The transverse-field Ising model on a 6-site fragment of the honeycomb lattice, at Γ = 3

With Pauli matrices on 6 sites, H = C − Γ Σ Xᵢ and C = Σ J ZᵢZⱼ over 5 bonds:
J = 2 on 2–3
J = −1 on 1–2, 2–4, 3–5, 5–6
Bound the lowest energy E₀.

Bounds are rounded outwards (lower ones down, upper ones up), and the values g(b) are rounded down before they are summed. Errors come from the printed bounds.

C is least, −6, in 2 configurations, such as {1,2,4} down. So −6 − 6×3 = −24 ≤ E₀ ≤ −18, the energy with every X = 1. Give each site half of its bonds' energy, of size at most ½Σ|J|. Xᵢ anticommutes with that, so E₀ ≥ −3×√(3² + 0.5²) − √(3² + 1²) − √(3² + 1.5²) − √(3² + 2²) ≥ −19.247.

No off-diagonal element is positive, so E₀ ≥ min Hψ/ψ over configurations, for any ψ > 0 (Barta). Take ψ = r^(C/2) with r = 0.852. If flipping site i raises C by 2bᵢ, then Hψ/ψ = Σ g(bᵢ) with g(b) = −b/2 − 3×0.852ᵇ, which is at least −3.581 at b = 4, −3.356 at 3, −3.178 at 2, −3.056 at 1, −3 at 0, −3.022 at −1, −3.133 at −2, −3.351 at −3, −3.694 at −4. The worst configuration at each value of C:
C | configurations | down spins of the worst | Hψ/ψ
−6 | 2 | {1,2,4} | g(4) + g(3) + g(2) + 3g(1) ≥ −19.283
−4 | 8 | {3,5} | g(4) + g(3) + 2g(1) + g(0) + g(−1) ≥ −19.071
−2 | 14 | {1,2,4,5} | g(4) + 3g(1) + g(−1) + g(−2) ≥ −18.904
0 | 16 | {1,2,3,4} | 3g(1) + 2g(0) + g(−3) ≥ −18.519
2 | 14 | {1,4} | g(2) + g(1) + 3g(−1) + g(−4) ≥ −18.994
4 | 8 | {2,3} | g(1) + g(0) + 2g(−1) + g(−3) + g(−4) ≥ −19.145
6 | 2 | {1,4,5} | 3g(−1) + g(−2) + g(−3) + g(−4) ≥ −19.244
So Barta's bound is E₀ ≥ −19.283.

The eigenvector certifies −18.67106 ≤ E₀ ≤ −18.67105. It has mean X ≈ 0.96, and weight ≈ 0.085 on the 2 minima of C. Optimized Barta and Rayleigh bounds, with sizes counted after symmetry, and errors from that upper end relative to the 0.67105 that it gains below −18:
  log ψ ∝ C (1 parameter): −19.270 (89%) and −18.6632 (1.2%)
  a weight per bond (4 parameters): −19.199 (79%) and −18.6633 (1.2%)
  + ZᵢZⱼ at distance 2 (8 parameters): −18.740 (10%) and −18.67084 (0.031%)
  + all ZᵢZⱼ (11 parameters): −18.701 (4.5%) and −18.67101 (<0.01%)
  + any function of each bᵢ (12 parameters): −18.682 (1.6%) and −18.67104 (<0.01%)
Minimizing ⟨H⟩ subject only to ⟨O†O⟩ ≥ 0 needs no enumeration. It gives −18.688 (2.5%; 38 moments) with O spanned by 1 and single Paulis, −18.688 (2.5%; 54 moments) with bond ZZ too and −18.67116 (0.016%; 169 moments) with all bond strings.

The two simple lower bounds at other fields, each retuned:
Γ | anticommutation ≥ | r | Barta ≥ | E₀ ≤
0.25 | −6.25 | 0.45 | −6.43 | −6.12
1 | −8.81 | 0.671 | −8.97 | −8.04
10 | −60.40 | 0.9514 | −60.40 | −60.20